Metropolis dynamics of an Ising chain with a three-spin coupling

Each site of an infinite chain has a spin + or −. A configuration's weight has a factor 2 for each triple of consecutive spins whose product is + and 2 for each + spin. Each site flips at the rate min(1, new weight/old weight). Bound the generator's gap Δ in equilibrium.

All bounds are rounded outwards (lower ones down, upper ones up). The percentage width comes from the printed bounds, as does the percentage after “at least”, which is rounded down.

Minus the generator is H = Σhᵢ, where hᵢ flips site i (the dot), and is a projector times the sum g of its two rates:
context | + → − | − → + | g
++·++ −−·−− | 1/16 | 1 | 17/16
++·+− ++·−− +−·−− −+·++ −−·++ −−·−+ | 1/4 | 1 | 5/4
++·−+ +−·++ +−·−+ −+·+− −+·−− −−·+− | 1 | 1 | 2
+−·+− −+·−+ | 1 | 1/4 | 5/4

Path coupling gives Δ ≥ κ if a one-site difference between two copies always heals faster, by κ, than it spreads. It spreads to a neighbour at the difference of that neighbour's two flip rates. The worst contexts, one for each net rate:
context | healing rate | spreading rates at offsets −2,−1,1,2 | net
++++·++−− | 17/16 | 3/16, 15/16, 3/4, 3/4 | −25/16
++++·+++− | 17/16 | 3/16, 15/16, 15/16, 3/4 | −7/4
+−+−·+−−+ | 5/4 | 3/4, 3/4, 15/16, 3/4 | −31/16
−+++·++−− | 17/16 | 3/4, 15/16, 3/4, 3/4 | −17/8
−+++·+++− | 17/16 | 3/4, 15/16, 15/16, 3/4 | −37/16
So it fails.

On 2 free sites (in parentheses) between fixed ones, the slowest blocks of H are
++(++,+−,−+,−−)++: [[2,−1,−1,0], [−16,32,0,−16], [−16,0,32,−16], [0,−16,−16,32]]/16, characteristic polynomial x(x − 2)(8x² − 33x + 19), eigenvalues 0, (33 − √481)/16, 2, (33 + √481)/16
++(++,+−,−+,−−)+− (and 3 more with this spectrum): [[5,−4,−1,0], [−16,32,0,−16], [−16,0,32,−16], [0,−16,−4,20]]/16, characteristic polynomial x(x − 2)(64x² − 228x + 125), eigenvalues 0, (57 − √1249)/32, 2, (57 + √1249)/32
++(++,+−,−+,−−)−+ (and 3 more with this spectrum): [[5,−4,−1,0], [−4,5,0,−1], [−4,0,8,−4], [0,−4,−4,8]]/4, eigenvalues 0, 5/4, 2, 13/4
+−(++,+−,−+,−−)−+ (and 1 more with this spectrum): [[8,−4,−4,0], [−1,2,0,−1], [−1,0,2,−1], [0,−4,−4,8]]/4, eigenvalues 0, 1/2, 2, 5/2
−−(++,+−,−+,−−)−−: [[32,−16,−16,0], [−16,17,0,−1], [−16,0,17,−1], [0,−16,−16,32]]/16, eigenvalues 0, 17/16, 2, 49/16

On 3 free sites, the slowest blocks of H are
+−(+++,++−,+−+,+−−,−++,−+−,−−+,−−−)+− (and 1 more with this spectrum): [[6,−1,−1,0,−4,0,0,0], [−4,12,0,−4,0,−4,0,0], [−4,0,12,−4,0,0,−4,0], [0,−1,−1,3,0,0,0,−1], [−4,0,0,0,9,−4,−1,0], [0,−1,0,0,−4,6,0,−1], [0,0,−4,0,−4,0,12,−4], [0,0,0,−4,0,−4,−4,12]]/4, characteristic polynomial x(4x² − 18x + 17)(64x⁵ − 864x⁴ + 4348x³ − 9990x² + 10069x − 3240), eigenvalues 0, 0.583, (9 − √13)/4, 1.83, 2.87, …
−+(+++,++−,+−+,+−−,−++,−+−,−−+,−−−)−− (and 1 more with this spectrum): [[12,−4,−4,0,−4,0,0,0], [−16,36,0,−4,0,−16,0,0], [−16,0,36,−4,0,0,−16,0], [0,−16,−16,48,0,0,0,−16], [−16,0,0,0,48,−16,−16,0], [0,−16,0,0,−16,36,0,−4], [0,0,−4,0,−4,0,9,−1], [0,0,0,−16,0,−16,−16,48]]/16, eigenvalues 0, 0.535, 1.12, 1.89, 2.64, …

A short certificate, checked exactly, is M = 0.5{h₁,h₂} + 0.5{h₂,h₃} + {h₁,h₃} + ΣᵢΣ_P aᵢ(P) g(P) Pᵢ ≥ 0, where h = Σg(P) P, with one projector P for each context:
context | g | a₁, a₂, a₃ | g − Σa
++·++ | 17/16 | 0.1, 0.55, 0.13 | 0.2825
++·+− | 5/4 | 0, 0.48, 0.49 | 0.28
++·−+ | 2 | 0.7, 0.53, 0.49 | 0.28
++·−− | 5/4 | 0.8, −0.15, 0.32 | 0.28
+−·++ | 2 | 0.5, 0.55, 0.67 | 0.28
+−·+− | 5/4 | 0.31, 0.51, 0.15 | 0.28
+−·−+ | 2 | 0.9, −0.07, 0.89 | 0.28
+−·−− | 5/4 | 0.6, 0.3, 0.07 | 0.28
−+·++ | 5/4 | 0.49, 0.48, 0 | 0.28
−+·+− | 2 | 1, −0.25, 0.97 | 0.28
−+·−+ | 5/4 | 0.15, 0.51, 0.31 | 0.28
−+·−− | 2 | −0.05, 1.2, 0.57 | 0.28
−−·++ | 5/4 | 0.3, −0.2, 0.87 | 0.28
−−·+− | 2 | 0.55, 1.2, −0.03 | 0.28
−−·−+ | 5/4 | 0.1, 0.29, 0.58 | 0.28
−−·−− | 17/16 | 0, 0.75, 0.03 | 0.2825
The anticommutators have total weight 1 at each distance up to 2, as in H², and farther terms commute and have products ≥ 0. So the translates of M add up to at most H² − 0.28H, and Δ ≥ 0.28.

The transfer matrix on ++, +−, −+, −− is [[4,1,0,0], [0,0,2,2], [2,2,0,0], [0,0,4,1]]. From x⁴ − 5x³ + 36 = 0 its top eigenvalue is 4.640, with left vector (1, 0.3534, 0.3198, 0.1942) and right (1, 0.6395, 0.7068, 0.7768). Unrounded, these give P(+++) = 0.538, P(++−) = 0.086, P(+−+) = 0.067, P(+−−) = 0.074, P(−++) = 0.086, P(−+−) = 0.055, P(−−+) = 0.074, P(−−−) = 0.020.

Upper bounds. A test function Σₓe^(ikx)uₓ gives Δ ≤ f/S, its Dirichlet form over its variance, per site. Below, [w] is 1 where the string w occurs and 0 elsewhere. For u = [+++] at k = 0, f sums probability × rate × |change|² over one direction of each move that contributes: ++(−→+)++ 0.02499 × 1 × 9; ++(−→+)+− 0.01598 × 1 × 4; ++(−→+)− 0.04503 × 1 × 1; −+(−→+)++ 0.01598 × 1 × 4; −+(−→+)+− 0.01022 × 1 × 1; −(−→+)++ 0.04503 × 1 × 1. S is the Fourier sum of the covariances at all distances, and both come from unrounded values. The best few distinct bounds from each length of string, with k the best multiple of π/2 or π/3 for each u:
u | mean | covariance at distance 0, 1, … | k | S | f | Δ ≤
spin | 0.530 | 0.719, 0.155, 0.0800 | 0 | 1.447 | 0.8049 | 0.557
[++] | 0.624 | 0.235, 0.149, 0.0745 | 0 | 0.834 | 0.382 | 0.459
[+−] | 0.141 | 0.121, −0.0199, 0.00632 | 0 | 0.11433 | 0.087456 | 0.765
[+++] | 0.538 | 0.249, 0.174, 0.110 | 0 | 1.043 | 0.4530 | 0.435
[−+−] | 0.0550 | 0.0520, −0.00302, 0.00720 | 2π/3 | 0.0585 | 0.0862 | 1.48
[++++] | 0.464 | 0.249, 0.185, 0.130, 0.0821 | 0 | 1.21 | 0.545 | 0.451
Optimizing u on 3, 4, 5, 7, 9 sites (4, 8, 16, 64, 256 parameters, 0.5 s) gives Δ ≤ 0.430, 0.4220, 0.4206, 0.4200, 0.4200 at k = 0.

Lower bounds. Let εₘ be the least nonzero level of m consecutive terms with the worst fixed boundary. Terms more than 2 apart commute, so their products are ≥ 0, and ‖h‖ ≤ 2. Squaring the block and adding its translates, as Knabe did, then gives Δ ≥ (mεₘ − 2² × 2)/(m − 2), which no length below makes positive. More flexibly, a semidefinite program makes Σᵢⱼhᵢhⱼ/(m − |i − j|) − γΣhᵢ/m + Y⊗1 − 1⊗Y ≥ 0 on the block, where Y acts on the excited states of m − 1 terms, within each class of strings that they connect. Over all translates Y cancels and only distant products are missing, so H² ≥ γH and Δ ≥ γ.
m | largest matrix | εₘ ≥ | that boundary | unknowns in Y | γ | seconds
3 | 8 | 0.5354 | −+…−− | 96 | 0.368 | 0.08
4 | 16 | 0.5646 | ++…++ | 448 | 0.405 | 0.2
5 | 32 | 0.5084 | −+…+− | 1920 | 0.4164 | 2
6 | 64 | 0.5066 | ++…++ | – | not run | 0.04
7 | 128 | 0.4907 | ++…++ | – | not run | 0.1
8 | 256 | 0.4785 | ++…++ | – | not run | 0.5

What mattered at m = 5. Each version of that inequality is limited by a worst block state (uncertified), whose products at distance 0, 1, … add up to about the best γ, in units of its energy. With Y = 0 it has 20, 23, 14, 23, 20% of its energy on successive terms, whereas Y forces equal shares.
version | % of its energy in the leading contexts | products by distance | γ
Y = 0 | ++·+−: 22, −+·++: 22, ++·++: 16, ++·−+: 8, the rest: 32 | 1.390, −0.788, −0.409, 0.017, 0.003 | 0.212
no products beyond distance 2 | ++·++: 43, ++·+−: 12, −+·++: 12, ++·−+: 8, the rest: 25 | 1.310, −0.624, −0.294 | 0.391
full | ++·++: 50, ++·+−: 12, −+·++: 12, ++·−+: 8, the rest: 18 | 1.301, −0.616, −0.284, 0.011, 0.004 | 0.4164

So 0.4164 ≤ Δ ≤ 0.4200, a width of 0.86% of the upper bound. The level ε₈ exceeds Δ by at least 13%.